Bose–Hubbard model on the chain with third neighbours at fixed chemical potential: moment bootstrap

Each site of the infinite chain with third neighbours (short bonds join i to i + 1, and long bonds i to i + 3) holds any number of bosons, n = b†b. A site has 2 short bonds and 2 long bonds.
H = −Σ_short (b_i†b_j + h.c.) − ½ Σ_long (b_i†b_j + h.c.) + 10 Σ n_i(n_i − 1) − 8 Σ n_i.
Bound e, the lowest energy per site over all particle numbers.

Bounds and proved ranges are rounded outwards (lower ends down, upper ends up). Gaps come from the rounded bounds.

For a first lower bound, dropping (b_i − b_j)†(b_i − b_j) ≥ 0 from every bond leaves 10n(n − 1) − 11n on each site. For n = 0, 1, 2, … this convex function starts 0, −11, −2, 27, so e ≥ −11.

Trial states give the upper bounds −8 from mean-field theory, which has n = 1; −8.1644 from a product of clusters of 4 sites; −8.1237, −8.2490, −8.2666 and −8.2678 from matrix-product states of bond dimension 2, 4, 8 and 12.

The bootstrap works with the moments of a large periodic lattice's ground state, which stays a ground state when averaged over the space group, complex conjugation and the global phase. Let 1 be a neighbour of site 0 across a short bond and 2 be a neighbour across a long bond, and average over the choices. Then
e = −8⟨n⟩ + 10⟨b†²b²⟩ − 2⟨b₀†b₁⟩ − ⟨b₀†b₂⟩.
Minimizing this under constraints that the ground state obeys gives a lower bound. For any operators O, the matrix ⟨O†O′⟩ is positive (positivity), and ⟨[H, O]⟩ = 0 (stationarity). As no O can lower the energy, the matrix G(O, O′) = ½⟨O†[H, O′] + O′†[H, O]⟩ is positive too (stability). For example,
G(b, b) = 8⟨n⟩ − 20⟨b†²b²⟩ + 2⟨b₀†b₁⟩ + ⟨b₀†b₂⟩
G(b†, b†) = −8 + 32⟨n⟩ + 20⟨b†²b²⟩ − 2⟨b₀†b₁⟩ − ⟨b₀†b₂⟩
G(n, n) = 2⟨b₀†b₁⟩ + ⟨b₀†b₂⟩
G(b², b²) = −4⟨b†²b²⟩ − 40⟨b†³b³⟩ + 4⟨b₀†²b₀b₁⟩ + 2⟨b₀†²b₀b₂⟩
G(b†b², b†b²) = −12⟨b†²b²⟩ − 52⟨b†³b³⟩ − 20⟨b†⁴b⁴⟩ + 4⟨b₀†²b₀b₁⟩ + 2⟨b₀†²b₀b₂⟩ + 2⟨b₀†³b₀²b₁⟩ + ⟨b₀†³b₀²b₂⟩
G(b†², b†²) = 8 + 256⟨n⟩ + 244⟨b†²b²⟩ + 40⟨b†³b³⟩ − 8⟨b₀†b₁⟩ − 4⟨b₀†b₂⟩ − 4⟨b₀†²b₀b₁⟩ − 2⟨b₀†²b₀b₂⟩
G(b, b†b²) = −12⟨b†²b²⟩ − 20⟨b†³b³⟩ + 2⟨b₀†²b₀b₁⟩ + ⟨b₀†²b₀b₂⟩

The first rung is positivity for the operators 1, b₀², b₀³, and b, b† and n on site 0 and its 4 neighbours. Later rungs add stationarity and stability, which grow with the moments in use, and these groups of operators with their adjoints (not counting any that the first rung has):
hops (8 operators): b_i†b_j, n_j on bonds at site 0
far (48 operators): b within five steps
two-step (24 operators): b_i†b_k for two-step paths that contain site 0
cubics (42 operators): b_i, n_i b_i, n_i b_j, b_i†b_j² on the hops' bonds
pairs (17 operators): b_i², b_i b_j there
quartics (25 operators): b_i†²b_i², b_i†²b_i b_j, n_i n_j there
integers: ⟨O†(n₀ − m)(n₀ − m − 1)O′⟩ is positive, for m = 0…3 and O of degree 2 or less
Each dual certificate is checked in interval arithmetic. Its residual is controlled by a priori bounds ⟨b†ᵏbᵏ⟩ ≤ 1.6, 0.86, 0.22, 0.097, … for k = 1, 2, …, which follow from G(bᵏ, bᵏ) ≥ 0.

Each row keeps the earlier constraints. Where there was a choice, the first column shows the gap that each candidate would leave, and the best was taken. Gaps to −8.2678 are relative to the size of the best trial state's hopping energy, which is 0.574.
gap if added | added | moments | largest matrix | e ≥ | gap | seconds (other candidates excluded)
– | first rung | 13 | 6 | −11.0251 | 480% | 0.03
– | stationarity and stability | 21 | 6 | −11.0251 | 480% | 0.03
hops 61%, far 480%, two-step 276%, cubics 54%, pairs 480%, quartics 404%, integers 476% | cubics | 123 | 26 | −8.5777 | 54% | 0.07
hops 25%, far 46%, two-step 39%, pairs 50%, quartics 25%, integers 21% | integers | 167 | 26 | −8.3899 | 21% | 0.1
hops 19%, far 6.0%, two-step 21%, pairs 21%, quartics 21% | far | 332 | 50 | −8.3022 | 6.0% | 0.6
hops 5.6%, two-step 6.0%, pairs 5.8%, quartics 5.7% | hops | 381 | 50 | −8.2998 | 5.6% | 1
two-step 3.7%, pairs 5.6%*, quartics 3.3% | quartics | 1487 | 50 | −8.2867 | 3.3% | 8
two-step 1.6%, pairs 3.3% | two-step | 1653 | 63 | −8.2767 | 1.6% | 10
– | pairs | 1653 | 63 | −8.2766 | 1.5% | 11
The last rung has 202 stationarity equations. Its gap is 37% without stability, 7.1% without cubics, 6.0% without far, 4.0% without hops, 3.7%* without quartics, 3.3% without two-step, 1.7% without integers, 1.6% without stationarity and 1.6% without pairs. An asterisk means that the solver stalled short of the optimum, and the entry is the best that was certified with those constraints or some of them.

Some optimal moments of the first and last rungs follow. They are uncertified, and quantities at an optimum use their unrounded values. Extremizing a moment on the last rung, with the energy held below the best trial state's, proves a range for it. A dash marks a first-rung moment that isn't in e, or a range that wasn't calculated.
moment | first rung | last rung | proved range
⟨n⟩ | 1.050 | 1.000 | 0.993 to 1.005
⟨b†²b²⟩ | 0.053 | 0.034 | 0.027 to 0.041
⟨b₀†b₁⟩ | 1.050 | 0.237 | 0.212 to 0.259
⟨b₀†b₂⟩ | 1.050 | 0.146 | –
⟨n₀n₁⟩ | – | 0.988 | –
⟨b†³b³⟩ | – | 0.0003 | –
At the last optimum, G(b, b†b²)² ≤ G(b, b) G(b†b², b†b²) reads 0.0923² ≤ 7.93 × 0.228. The bounds leave open whether the density is exactly 1. Maximizing e under the same constraints, with no trial state, gives e ≤ −7.9981. In all, −8.2766 ≤ e ≤ −8.2678. Fitted to the last rung's moments, the operator A ≈ b₀ + 20.3n₀b₀ − 1.89 Σ_short b_j − 1.11 Σ_long b_j − 0.15n₀ Σ_short b_j + 0.057n₀ Σ_long b_j − 1.04 Σ_short n_j b_j − 1.12 Σ_long n_j b_j has ⟨A†A⟩ = 0.016 before rounding, against 1.0 for its first term alone, so its square is a nearly tight constraint.

With stationarity, stability, cubics, integers and far added, at other chemical potentials:
coefficient of Σ n | e ≥ | trial state's e | ⟨n⟩
2 | −0.199 | −0.145 | 0.15 to 0.39
−3 | −3.366 | −3.274 | 0.77 to 1.01
−13 | −13.39 | −13.26 | 0.99 to 1.20
−18 | −19.91 | −19.25 | 1.18 to 1.70